Weighted clusters for the SU(3) Heisenberg model on the maple-leaf lattice with the diameters of its hexagons, J = (1, 1, 1, 1)

SU(3) spins, each with three colours, sit on the infinite maple-leaf lattice with the diameters of its hexagons. Its 2D cell has six sites (A1 to A6), and A4(1,1) is A4 shifted by (1,1) cells. Each cell's 18 bonds form four symmetry classes:
class 1, J₁ = 1: A1–A3, A1–A6, A2–A4, A2–A5, A3–A6, A4–A5 (making triangles)
class 2, J₂ = 1: A1–A2, A3–A4(1,1), A5–A6(0,−1) (making dimers)
class 3, J₃ = 1: A1–A4(1,1), A1–A5, A2–A3(−1,−1), A2–A6, A3–A5(0,1), A4–A6(0,−1) (making hexagons)
class 4, J₄ = 1: A1–A2(1,0), A3–A4(1,2), A5–A6(1,0) (diameters, making dimers)
H = Σ J Pᵢⱼ counts each bond once. Pᵢⱼ swaps two sites' colours. Bound the ground-state energy per site, e.

Bounds are rounded outwards (lower ones down, upper ones up), and a tiny safety margin can shift even round values. Gaps and percentages come from the printed numbers.

Let p₁, p₂, p₃, p₄ be the means of ⟨P⟩ over each class. Then e = p₁ + 0.5 p₂ + p₃ + 0.5 p₄. The contents of Young diagrams with at most three rows show 2p₁ + p₂ + 2p₃ + p₄ ≥ −2 on a six-arm star (A1, A2, A3, A5, A6, A2(1,0), A4(1,1)). Multiplying by 0.5 gives e ≥ −1.0000.

Any state bounds e from above. These repeat a unit along the given cell vectors, perhaps with commuting or disjoint gates on top, so that interval arithmetic can evaluate them on the infinite lattice.
optimized unit | repeated by | e ≤
18 unentangled spins | (1,2) (1,−1) | 10⁻⁶
one 10-site and one 8-site cluster | (1,2) (1,−1) | −0.4168
one 10-site and one 8-site cluster joined by six 3-site gates | (1,2) (1,−1) | −0.5300

For Anderson's cluster bound, spread one cell's total couplings, 6 for p₁, 3 for p₂, 6 for p₃ and 3 for p₄, over the matching terms in a cluster, to make an operator W. Averaged over its symmetry copies, ⟨W⟩ = 6e in the ground state, so e ≥ λ/6 for its lowest eigenvalue λ. The weights can be tuned, and other terms added with weights that cancel over equivalent places, since neither changes that average. These are five of 38 clusters tried with tuned weights, each the best trade-off of bound and simplicity in its size range, except IV, picked as a weaker contrast:
I, A1 with five of its six neighbours: A1, A3, A6, A2, A5, A2(1,0)
II, A1 with its six neighbours: A1, A4(1,1), A3, A6, A2, A5, A2(1,0)
III, A1 with its six neighbours and two further sites: A1, A4(1,1), A3, A6, A2, A5, A2(1,0), A6(1,0), A4
IV, a class-1 triangle with six of its nine neighbours: A1, A3, A6, A2, A5(0,1), A4(1,1), A2(1,0), A5(−1,0), A4(1,2)
V, A1 with its six neighbours and four further sites: A1, A4(1,1), A3, A6, A2, A5, A2(1,0), A6(1,0), A3(0,−1), A2(1,1), A5(1,1)

The table has certified lower bounds on e, with the number of free weights in brackets. The gap is from a row's best bound to the best trial state's energy, relative to 1.5300, that state's depth below the infinite-temperature energy 1.
cluster | sites | bonds by class | equal weights | tuned weights | added pair terms | added three-site terms | gap | seconds
I | 6 | 4+1+2+1 | −1.4563 | −1.3305 (4) | none free | −1.3264 (6) | 52% | 0.3
II | 7 | 4+2+3+1 | −1.3134 | −1.0001 (6) | −1.0001 (9) | −0.9803 (14) | 29% | 0.7
III | 9 | 6+2+5+2 | −1.2790 | −1.0001 (11) | −0.9909 (21) | −0.9594 (52) | 28% | 7
IV | 9 | 3+3+3+3 | −1.3066 | none free | none free | none free | 51% | 0.1
V | 11 | 7+3+8+3 | −1.1533 | −0.9848 (17) | −0.9494 (38) | not run | 27% | 23
On V, tuned weights close 27% of the gap from −1.1533 and added pair terms 5.7%. The 7 sites of II beat the 9 of IV by 0.3263.

Number the sites of II from 1 to 7. Each row's terms share its weight evenly.
for | terms | equal weight | mean in a ground state of that W | tuned weight
p₁ | 1–3 | 1.5 | −0.133 | 3
p₁ | 1–4 | 1.5 | 0.688 | 3
p₁ | 3–4 | 1.5 | −0.583 | 0
p₁ | 5–6 | 1.5 | −0.869 | 0
p₂ | 1–5 | 1.5 | 0.081 | 3
p₂ | 2–3 | 1.5 | −0.887 | 0
p₃ | 1–2 | 2 | −0.520 | 3
p₃ | 1–6 | 2 | −0.414 | 3
p₃ | 4–5 | 2 | −0.798 | 0
p₄ | 1–7 | 3 | −0.621 | 3
Equal weights let p₁ be −0.869 on 5–6 but 0.688 on the equivalent 1–4. Tuning gives these two terms the weights 0 and 3.0, and both means become −0.342 in a mixture of the tuned W's lowest states. For the Young diagrams [3,3,1], [4,2,1], [5,1,1], [3,2,2], [6,1], W's lowest levels are −6.0000, −6.0000, −6.0000, −3.0000, −3.0000, and no other sector goes below the least of them. With these rounded weights, interval Cholesky factorization proves W ≥ −6.0001, so e ≥ −1.0001.

The best lower bound is the table's entry for V with added pair terms, whose certificate isn't printed. So −0.9494 ≤ e ≤ −0.5300, which is 0.5300 to 0.9494 below the unentangled state's 0.
uncertified mean | optimum of cluster V | best trial state | difference × coefficient in e
p₁ | −0.3539 | −0.2222 | 0.1317
p₂ | −0.4536 | −0.4085 | 0.0226
p₃ | −0.2357 | −0.1050 | 0.1307
p₄ | −0.2660 | 0.0030 | 0.1345
The last column adds up to 0.4195, which differs from cluster V's gap of 0.4194 owing to rounding.

Retuning cluster II, without added terms, at other values of J₂ gives these bounds, beside its uncertified means:
J₂ | e ≥ | p₁ | p₂ | p₃ | p₄
0.25 | −0.9708 | −0.40 | 0.16 | −0.37 | −0.44
0.5 | −0.9611 | −0.39 | −0.002 | −0.37 | −0.41
0.75 | −0.9710 | −0.37 | −0.16 | −0.36 | −0.36
1.25 | −1.0726 | −0.29 | −0.67 | −0.25 | −0.24
1.5 | −1.1601 | −0.23 | −0.72 | −0.25 | −0.27
2 | −1.3484 | −0.15 | −0.78 | −0.26 | −0.32